Lattice gas on the Shastry–Sutherland lattice, with V₁, V₂, V₅ and W

The infinite Shastry–Sutherland lattice has sites (1,−2), (−2,−1), (2,1), (−1,2), repeated with periods (6,0) and (0,6), with metric R² = x² + y². Each site has an occupation n = 0 or 1, and H = Σ V nᵢnⱼ + Σ W nᵢnⱼnₖ, counting each pair once, with couplings labelled by symmetry class. W acts on every image of the triangle (4,−1), (2,1), (−1,2) (2 per site).

class | R² | example | pairs per site
1 | 8 | (4,−1) to (2,1) | 1/2
2 | 10 | (2,1) to (−1,2) | 2
5 | 34 | (1,−2) to (−4,1) | 2

Bound the least energy per site E₀ at each density θ from 0 to 1, for (V₁, V₂, V₅, W) = (5, 4, 1, 1), (5, 5, 1, −1), (8, 5, 2, −1), (−3, 2, 2, 1), (10, 4, 1, 1), (6, 2, 1, −1), (5, 5, −4, 1), (6, 1, 1, 1), (5, 4, 1, −2) and (5, −2, 5, 2).

With spatial averages θ = ⟨n⟩, P = ⟨nᵢnⱼ⟩ and T = ⟨nᵢnⱼnₖ⟩, the energy per site is E = (1/2)V₁P₁ + 2V₂P₂ + 2V₅P₅ + 2WT. An inequality that holds in every state of a small cluster can be averaged over all the cluster's symmetry images. That makes it a linear constraint on these moments in any configuration, periodic or not. Below, a, b, c, … are the values on a cluster's sites, in order, and brackets give the classes of their pairs. Coexisting domains of two structures attain the chord between their points (θ, E). Kanamori's method proves a chord to be E₀ by writing E minus the chord as a sum of nonnegative terms.

For (5, 4, 1, 1), E = (5/2)P₁ + 8P₂ + 2P₅ + 2T. A search of periodic cells suggests these structures, with moments (θ, P₁, P₂, P₅, T):
I: the empty lattice; (0, 0, 0, 0, 0); E = 0
II: particles only where x − y ≡ 2 mod 3 (4-site cell); (1/4, 0, 0, 0, 0); E = 0
III: particles only where y ≡ 1, 5 mod 9 (12-site cell); (1/3, 0, 0, 1/6, 0); E = 1/3
IV: particles only where x ≡ 1 mod 2 (4-site cell); (1/2, 1/2, 0, 0, 0); E = 5/4
V: vacancies only where y ≡ 1, 5 mod 9 (12-site cell); (2/3, 1/3, 1/3, 1/2, 1/6); E = 29/6
VI: vacancies only where x − y ≡ 2 mod 3 (4-site cell); (3/4, 1/2, 1/2, 1/2, 1/4); E = 27/4
VII: the full lattice; (1, 1, 1, 1, 1); E = 29/2

Chord I–II is exact, as E = (5/2)P₁ + 8P₂ + 2P₅ + 2T ≥ 0.
On the 4-site cluster a (4,−1), b (2,1), c (−1,2), d (1,4) [ab, cd in class 1; bc, bd in 2; ac, ad in 5], the integer N = a+b+c+d has ⟨N⟩ = 4θ and ⟨N²⟩ = 4θ + 4P₁ + 4P₂ + 4P₅, so (N−1)(N−2) ≥ 0 gives L₁ = 1 − 4θ + 2P₁ + 2P₂ + 2P₅ ≥ 0.
Chord II–III is exact, as E − (4θ − 1) = L₁ + (1/2)P₁ + 6P₂ + 2T ≥ 0.
On the triangle a (2,1), b (−1,2), c (1,4) [bc in 1; ab, ac in 2], (a+b+c−1)(a+b+c−2) ≥ 0 gives L₂ = 1 − 3θ + P₁ + 2P₂ ≥ 0.
Chord III–IV is exact, as E − ((11/2)θ − 3/2) = L₁ + (1/2)L₂ + 5P₂ + 2T ≥ 0.
On (2,1), (−1,2) [in class 2], L₃ = ⟨(1−a)(1−b)⟩ = 1 − 2θ + P₂ ≥ 0.
On (4,−1), (2,1), (−1,2) [ab in 1; ac in 5; abc in T], L₄ = ⟨a(1−b)(1−c)⟩ = θ − P₁ − P₅ + T ≥ 0.
On the sites of L₁, N = a+b+c+d has ⟨N⟩ = 4θ and ⟨N²⟩ = 4θ + 4P₁ + 4P₂ + 4P₅, so (N−2)(N−3) ≥ 0 gives L₅ = 3 − 8θ + 2P₁ + 2P₂ + 2P₅ ≥ 0.
Chord IV–V is exact, as E − ((43/2)θ − 19/2) = (1/2)L₂ + 3L₃ + 2L₄ + 2L₅ ≥ 0.
On (4,−1), (2,1) [in class 1], L₆ = ⟨(1−a)(1−b)⟩ = 1 − 2θ + P₁ ≥ 0.
Chord V–VI is exact, as E − (23θ − 21/2) = 4L₃ + 2L₄ + 2L₅ + (1/2)L₆ ≥ 0.
On (1,−2), (−4,1) [in class 5], L₇ = ⟨(1−a)(1−b)⟩ = 1 − 2θ + P₅ ≥ 0.
Chord VI–VII is exact, as E − (31θ − 33/2) = 8L₃ + 2L₄ + (9/2)L₆ + 4L₇ ≥ 0.

So at chemical potential μ the ground state has θ = 1/4 for 0 < μ < 4, θ = 1/3 for 4 < μ < 11/2, θ = 1/2 for 11/2 < μ < 43/2, θ = 2/3 for 43/2 < μ < 23 and θ = 3/4 for 23 < μ < 31. A linear program at fixed θ also bounds E₀, starting from the range that the one-site moment leaves each term alone (Fréchet's inequalities). The table gives its bound at the θ of II, III, IV, V and VI as larger clusters are admitted, and the worst gap there, relative to the 17/8 by which IV beats a random arrangement with the same θ, which has E = 27/8.

θ | 1/4 | 1/3 | 1/2 | 2/3 | 3/4 | gap
each term alone (Fréchet) | 0 | 0 | 0 | 25/6 | 27/4 | 59%
plus L on ≤ 3 sites | 0 | 0 | 5/4 | 25/6 | 27/4 | 31%
plus L on ≤ 4 sites | 0 | 1/3 | 5/4 | 29/6 | 27/4 | 0

For (5, 5, 1, −1), E = (5/2)P₁ + 10P₂ + 2P₅ − 2T. The candidates are:
I: θ = 0, E = 0
II: θ = 1/4, E = 0
III: θ = 1/3, E = 1/3
IV: θ = 1/2, E = 5/4
V: θ = 2/3, E = 29/6
VII: θ = 1, E = 25/2

On (4,−1), (2,1), (−1,2) [bc in class 2; abc in T], L₈ = ⟨bc(1−a)⟩ = P₂ − T ≥ 0.
Chord I–II is exact, as E = 2L₈ + (5/2)P₁ + 8P₂ + 2P₅ ≥ 0.
Chord II–III is exact, as E − (4θ − 1) = L₁ + 2L₈ + (1/2)P₁ + 6P₂ ≥ 0.
Chord III–IV is exact, as E − ((11/2)θ − 3/2) = L₁ + (1/2)L₂ + 2L₈ + 5P₂ ≥ 0.
On (4,−1), (2,1), (−1,2) [ab in 1; bc in 2; ac in 5; abc in T], L₉ = ⟨(1−a)(1−b)(1−c)⟩ = 1 − 3θ + P₁ + P₂ + P₅ − T ≥ 0.
Chord IV–V is exact, as E − ((43/2)θ − 19/2) = (1/2)L₂ + 7L₃ + 2L₉ ≥ 0.
Chord V–VII is exact, as E − (23θ − 21/2) = 8L₃ + (1/2)L₆ + 2L₉ ≥ 0.
So θ = 1/4 for 0 < μ < 4, θ = 1/3 for 4 < μ < 11/2, θ = 1/2 for 11/2 < μ < 43/2 and θ = 2/3 for 43/2 < μ < 23. At θ = 1/2 the linear program's bound, with Fréchet's inequalities always kept, drops from 5/4 to 1 without L₂. No other single L matters there.

For (8, 5, 2, −1), E = 4P₁ + 10P₂ + 4P₅ − 2T. The candidates are:
I: θ = 0, E = 0
II: θ = 1/4, E = 0
IV: θ = 1/2, E = 2
VI: θ = 3/4, E = 17/2
VII: θ = 1, E = 16

Chord I–II is exact, as E = 2L₈ + 4P₁ + 8P₂ + 4P₅ ≥ 0.
Chord II–IV is exact, as E − (8θ − 2) = 2L₁ + 2L₈ + 4P₂ ≥ 0.
Chord IV–VI is exact, as E − (26θ − 11) = 6L₃ + L₅ + 2L₉ ≥ 0.
Chord VI–VII is exact, as E − (30θ − 14) = 8L₃ + 2L₆ + 2L₇ + 2L₉ ≥ 0.
So θ = 1/4 for 0 < μ < 8, θ = 1/2 for 8 < μ < 26 and θ = 3/4 for 26 < μ < 30.

For (−3, 2, 2, 1), E = −(3/2)P₁ + 4P₂ + 4P₅ + 2T. The candidates are:
I: θ = 0, E = 0
IV: θ = 1/2, E = −3/4
VI: θ = 3/4, E = 15/4
VII: θ = 1, E = 17/2

Chord I–IV is exact, as E + (3/2)θ = (3/2)L₄ + 4P₂ + (11/2)P₅ + (1/2)T ≥ 0.
Chord IV–VI is exact, as E − (18θ − 39/4) = (7/2)L₃ + 2L₄ + (1/4)L₅ + (11/2)L₇ ≥ 0.
Chord VI–VII is exact, as E − (19θ − 21/2) = 4L₃ + 2L₄ + (1/2)L₆ + 6L₇ ≥ 0.
So θ = 1/2 for −3/2 < μ < 18 and θ = 3/4 for 18 < μ < 19.

For (10, 4, 1, 1), E = 5P₁ + 8P₂ + 2P₅ + 2T. The candidates are:
I: θ = 0, E = 0
II: θ = 1/4, E = 0
III: θ = 1/3, E = 1/3
VIII: particles only where x ≡ 2 mod 3 (4-site cell); (1/2, 0, 1/4, 1/4, 0); E = 5/2
V: θ = 2/3, E = 17/3
VI: θ = 3/4, E = 8
VII: θ = 1, E = 17

Chord I–II is exact, as E = 5P₁ + 8P₂ + 2P₅ + 2T ≥ 0.
Chord II–III is exact, as E − (4θ − 1) = L₁ + 3P₁ + 6P₂ + 2T ≥ 0.
Chord III–VIII is exact, as E − (13θ − 4) = L₁ + 3L₂ + 2T ≥ 0.
On a (4,−1), b (2,1), c (−1,2), d (1,4) [ab, cd in class 1; abc, abd in T], L₁₀ = ⟨abcd + a(1−b)(1−c)(1−d) + (1−a)(1−c)(1−d)⟩ = 1 − 2θ + 2T ≥ 0.
Chord VIII–V is exact, as E − (19θ − 7) = 3L₂ + L₅ + L₁₀ ≥ 0.
Chord V–VI is exact, as E − (28θ − 13) = 4L₃ + 2L₄ + 2L₅ + 3L₆ ≥ 0.
Chord VI–VII is exact, as E − (36θ − 19) = 8L₃ + 2L₄ + 7L₆ + 4L₇ ≥ 0.
So θ = 1/4 for 0 < μ < 4, θ = 1/3 for 4 < μ < 13, θ = 1/2 for 13 < μ < 19, θ = 2/3 for 19 < μ < 28 and θ = 3/4 for 28 < μ < 36.

For (6, 2, 1, −1), E = 3P₁ + 4P₂ + 2P₅ − 2T. The candidates are:
I: θ = 0, E = 0
II: θ = 1/4, E = 0
III: θ = 1/3, E = 1/3
VIII: θ = 1/2, E = 3/2
V: θ = 2/3, E = 3
VII: θ = 1, E = 7

Chord I–II is exact, as E = 2L₈ + 3P₁ + 2P₂ + 2P₅ ≥ 0.
Chord II–III is exact, as E − (4θ − 1) = L₁ + 2L₈ + P₁ ≥ 0.
On a (4,−1), b (2,1), c (−1,2), d (1,4) [ab, cd in 1; bc, bd in 2; ac, ad in 5; abc, abd in T], L₁₁ = ⟨acd + bcd(1−a) + (1−a)(1−b)(1−c)(1−d)⟩ = 1 − 4θ + 2P₁ + 2P₂ + 2P₅ − 2T ≥ 0.
Chord III–VIII is exact, as E − (7θ − 2) = L₂ + L₁₁ ≥ 0.
Chord VIII–V is exact, as E − (9θ − 3) = L₂ + 2L₉ ≥ 0.
Chord V–VII is exact, as E − (12θ − 5) = 2L₃ + L₆ + 2L₉ ≥ 0.
So θ = 1/4 for 0 < μ < 4, θ = 1/3 for 4 < μ < 7, θ = 1/2 for 7 < μ < 9 and θ = 2/3 for 9 < μ < 12.

For (5, 5, −4, 1), E = (5/2)P₁ + 10P₂ − 8P₅ + 2T. The candidates are:
I: θ = 0, E = 0
III: θ = 1/3, E = −4/3
IX: particles only where y ≡ 1, 5, 8, 10 mod 12 (8-site cell); (1/2, 1/4, 1/8, 3/8, 1/8); E = −7/8
V: θ = 2/3, E = 1/2
VII: θ = 1, E = 13/2

On a (4,−1), b (2,1), c (−1,2), d (1,4) [ab, cd in 1; ac, ad in 5; abc, abd in T], L₁₂ = ⟨abcd + a(1−b)(1−c)(1−d) + cd(1−a)⟩ = θ − 2P₅ + 2T ≥ 0.
Chord I–III is exact, as E + 4θ = 6L₈ + 4L₁₂ + (5/2)P₁ + 4P₂ ≥ 0.
On (4,−1), (−1,2), (1,4) [bc in 1; ab, ac in 5], (b+c−a)(b+c−a−1) ≥ 0 gives L₁₃ = θ + P₁ − 2P₅ ≥ 0.
Chord III–IX is exact, as E − ((11/4)θ − 9/4) = (9/4)L₂ + (11/2)L₈ + (15/4)L₁₂ + (1/4)L₁₃ ≥ 0.
On the sites of L₁, N = b+c+d−a has ⟨N⟩ = 2θ and ⟨N²⟩ = 4θ + 4P₂ − 4P₅, so (N−1)(N−2) ≥ 0 gives L₁₄ = 1 − θ + 2P₂ − 2P₅ ≥ 0.
Chord IX–V is exact, as E − ((33/4)θ − 5) = (9/4)L₂ + L₁₂ + (1/4)L₁₃ + (11/4)L₁₄ ≥ 0.
Chord V–VII is exact, as E − (18θ − 23/2) = 4L₃ + 2L₄ + (9/2)L₆ + 3L₁₄ ≥ 0.
So θ = 1/3 for −4 < μ < 11/4, θ = 1/2 for 11/4 < μ < 33/4 and θ = 2/3 for 33/4 < μ < 18. At θ = 1/2 the linear program's bound drops from −7/8 to −11/8 without L₂ and −1 without L₁₃. No other single L matters there.

For (6, 1, 1, 1), E = 3P₁ + 2P₂ + 2P₅ + 2T. The candidates are:
I: θ = 0, E = 0
II: θ = 1/4, E = 0
VIII: θ = 1/2, E = 1
VI: θ = 3/4, E = 4
VII: θ = 1, E = 9

Chord I–II is exact, as E = 3P₁ + 2P₂ + 2P₅ + 2T ≥ 0.
Chord II–VIII is exact, as E − (4θ − 1) = L₁ + P₁ + 2T ≥ 0.
Chord VIII–VI is exact, as E − (12θ − 5) = L₅ + L₆ + L₁₀ ≥ 0.
Chord VI–VII is exact, as E − (20θ − 11) = 2L₃ + 2L₄ + 5L₆ + 4L₇ ≥ 0.
So θ = 1/4 for 0 < μ < 4, θ = 1/2 for 4 < μ < 12 and θ = 3/4 for 12 < μ < 20.

For (5, 4, 1, −2), E = (5/2)P₁ + 8P₂ + 2P₅ − 4T. The candidates are:
I: θ = 0, E = 0
II: θ = 1/4, E = 0
III: θ = 1/3, E = 1/3
IV: θ = 1/2, E = 5/4
X: vacancies only where x − y ≡ 0, 1, 8 mod 9 (12-site cell); (2/3, 1/2, 1/3, 1/2, 1/3); E = 43/12
VII: θ = 1, E = 17/2

Chord I–II is exact, as E = 4L₈ + (5/2)P₁ + 4P₂ + 2P₅ ≥ 0.
Chord II–III is exact, as E − (4θ − 1) = L₁ + 4L₈ + (1/2)P₁ + 2P₂ ≥ 0.
Chord III–IV is exact, as E − ((11/2)θ − 3/2) = L₁ + (1/2)L₂ + 4L₈ + P₂ ≥ 0.
On a (1,−2), b (−2,−1), c (2,1), d (−1,2), e (1,4), add these lines, whose means follow the arrows:
  −e − 2(a + c + d) → −7θ
  de → P₁
  2ce + ab + ac + bd + cd → 6P₂
  −be → −P₅
  ad − bc → 0, in a further class 3, with R² = 20
  −bde → −T
Over 2⁵ states the least sum is −3, so L₁₅ = 3 − 7θ + P₁ + 6P₂ − P₅ − T ≥ 0.
Chord IV–X is exact, as E − (14θ − 23/4) = (11/4)L₃ + (3/2)L₈ + (9/4)L₉ + (1/4)L₁₅ ≥ 0.
Chord X–VII is exact, as E − ((59/4)θ − 25/4) = (7/2)L₃ + (3/2)L₈ + (5/2)L₉ + (1/4)L₁₄ ≥ 0.
So θ = 1/4 for 0 < μ < 4, θ = 1/3 for 4 < μ < 11/2, θ = 1/2 for 11/2 < μ < 14 and θ = 2/3 for 14 < μ < 59/4. At θ = 1/2 the linear program's bound drops from 5/4 to 31/28 without L₈. No other single L matters there.

For (5, −2, 5, 2), E = (5/2)P₁ − 4P₂ + 10P₅ + 4T. The candidates are:
I: θ = 0, E = 0
XI: particles only where y ≡ 1, 2 mod 9 (12-site cell); (1/3, 0, 1/6, 0, 0); E = −2/3
XII: particles only where y ≡ 1, 2, 10, 11 mod 12 (8-site cell); (1/2, 1/4, 3/8, 1/8, 1/8); E = 7/8
XIII: vacancies only where y ≡ 1, 2 mod 9 (12-site cell); (2/3, 1/3, 1/2, 1/3, 1/6); E = 17/6
VII: θ = 1, E = 25/2

On a (4,−1), b (2,1), c (−1,2), d (1,4) [ab, cd in 1; bc, bd in 2; abc, abd in T], L₁₆ = ⟨acd + b(1−a)(1−c)(1−d) + cd(1−a)(1−b)⟩ = θ − 2P₂ + 2T ≥ 0.
Chord I–XI is exact, as E + 2θ = 2L₁₆ + (5/2)P₁ + 10P₅ ≥ 0.
On the sites of L₁₃, (a+b+c−1)(a+b+c−2) ≥ 0 gives L₁₇ = 1 − 3θ + P₁ + 2P₅ ≥ 0.
On a (−1,−4), b (4,−1), c (−4,1), d (2,1), e (−1,2), f (1,4), add:
  −(a + b) → −2θ
  −(ce + df) → −2P₂
  ab + ac + ad + be → 4P₅
  bdf + cef → 2T
Over 2⁶ states the least sum is −1, so L₁₈ = 1 − 2θ − 2P₂ + 4P₅ + 2T ≥ 0.
Chord XI–XII is exact, as E − ((37/4)θ − 15/4) = (3/4)L₁₆ + (5/2)L₁₇ + (5/4)L₁₈ ≥ 0.
On (4,−1), (2,1), (−1,2) [ab in 1; bc in 2; abc in T], L₁₉ = ⟨b(1−a)(1−c)⟩ = θ − P₁ − P₂ + T ≥ 0.
Chord XII–XIII is exact, as E − ((47/4)θ − 5) = (3/4)L₁₆ + 5L₁₇ + (5/2)L₁₉ ≥ 0.
Chord XIII–VII is exact, as E − (29θ − 33/2) = (13/2)L₆ + 10L₇ + 4L₁₉ ≥ 0.
So θ = 1/3 for −2 < μ < 37/4, θ = 1/2 for 37/4 < μ < 47/4 and θ = 2/3 for 47/4 < μ < 29.

The searches whose results were kept took 0.8 s.